10 + 5 unequal charges on the sphere S³ with the logarithmic repulsion −ln r

15 classical particles lie on the unit sphere in ℝ⁴: 10 of kind A with charge q = 1 and 5 of kind B with charge q = 4. A pair at chord distance r has the energy qq′ times −ln r. Enclose the lowest total energy E₀.

Bounds are rounded outwards (lower ones down, upper ones up). Unless stated otherwise, gaps come from the printed bounds.

With t = x·y = 1 − r²/2, two unit charges have f(t) = −½ ln(2 − 2t). The zonal polynomials of S³ are P₁ = t, P₂ = (4t² − 1)/3, P₃ = 2t³ − t, P₄ = (16t⁴ − 12t² + 1)/5, … By the addition theorem, Σ_ij z_i z_j P_k(t_ij) ≥ 0 for any weights z.

First take z = q. Then any h = Σ c_k P_k ≤ f with c₁, c₂, … ≥ 0 gives E₀ ≥ [900c₀ − 90h(1)]/2, as Σq = 30 and Σq² = 90. That is the Delsarte–Yudin problem for M = 10 equal particles. If their low multipoles vanished, a particle's partners would have Σ t^j = M⟨t^j⟩ − 1, with the uniform average ⟨t^j⟩, that is −1, 1.5, −1, 0.25, … The best h of degree m touches f at the nodes t of their Gauss or Radau rule, with weights w, and proves 45 Σ w f. The table uses the unrounded t and w.
m | t (w) | f(t) | lower bound
1 | −1/9 (9) | −0.3993 | −161.7
2 | −1 (1.47), 1/16 (7.53) | −0.6931, −0.3143 | −152.37
3 | −0.736 (2.55), 0.136 (6.45) | −0.6223, −0.2735 | −150.81

A single h touches f at the same t for all pairs, whatever their charges. Instead give pairs of the kinds a and b their own h_ab = c_ab + Σ G_k[a, b] P_k ≤ f. If the matrices G_k are positive semidefinite, each multipole term T_k = ½ Σ_ij q_i q_j G_k[a_i, a_j] P_k(t_ij) is nonnegative, and E is a constant plus Σ_pairs qq′(f − h_ab) + Σ T_k. A certificate of degree 4, checked in interval arithmetic, is
h_AA = −0.26655 + 0.6178 P₁ + 0.2827 P₂ + 0.1373 P₃ + 0.0458 P₄
h_AB = −0.28305 + 0.5603 P₁ + 0.1956 P₂ + 0.0503 P₃ − 0.0003 P₄
h_BB = −0.30191 + 0.5083 P₁ + 0.1354 P₂ + 0.0185 P₃ + 0.0001 P₄
The G_k pass an exact positivity test, with determinants 9.2×10⁻⁵, 1.8×10⁻⁵, 1.0×10⁻⁵, 4.5×10⁻⁶. The constant is qq′c_ab for each pair, less ½q² Σ_k G_k[a, a] for each particle:
E₀ ≥ 45 × (−0.26655) + 200 × (−0.28305) + 160 × (−0.30191) − 5 × 1.0836 − 40 × 0.6623 = −148.82035.

Semidefinite programs give the best certificates. The middle columns are the dual optimum's nearest shell with at least 0.05 partners, as t (partners), and are uncertified.
degree | A around A | A around B | B around B | lower bound | seconds
1 | 0.037 (9) | −0.074 (10) | −0.198 (4) | −161.2 | 0.04
2 | 0.302 (8.25) | 0.118 (7.61) | −0.101 (3.79) | −151.47 | 0.07
4 | 0.567 (4.33) | 0.212 (6.77) | −0.096 (3.58) | −148.798 | 0.1
5 | 0.57 (4.29) | 0.24 (6.02) | −0.081 (3.57) | −148.598 | 0.1
9 | 0.57 (4.29) | 0.24 (6.02) | −0.081 (3.57) | −148.598 | 0.2
16 | 0.57 (4.29) | 0.24 (6.02) | −0.081 (3.57) | −148.598 | 0.4

The best of 800 numerical descents has its nearest pairs in these ranges (up to four in a row).
pairs | t (partners) | energy of all such pairs
A around A | 0.73 (0.2), 0.65 to 0.56 (2.4), 0.41 (0.8), 0.25 (0.8) | −12.017
A around B | 0.29 to 0.18 (6.4), −0.21 (0.8), −0.55 to −0.59 (1.6), −0.7 (0.8) | −67.463
B around B | −0.04 to −0.09 (3.2), −0.84 (0.8) | −68.951
So −148.598 ≤ E₀ ≤ −148.431. Relative to the correlation energy (the 47.18 saved over random positions), the gap is 5.0% with a single h of degree 3, and with matrices 27% at degree 1, 6.4% at 2, 0.78% at 4, 0.35% at 5, 0.35% at 9 and 0.35% at 16.

From unrounded values, the last gap comes from f − h on AB pairs (27%), f − h on AA pairs (24%), T₅ (19%), T₄ (11%) and other terms, each no larger (19% in all). In the degree-16 certificate, the top eigenvectors of G₁, G₂, …, times the charges, weight a B 3.6, 2.7, 1.33, −0.18, −1.16 times as much as an A, against the charge ratio 4.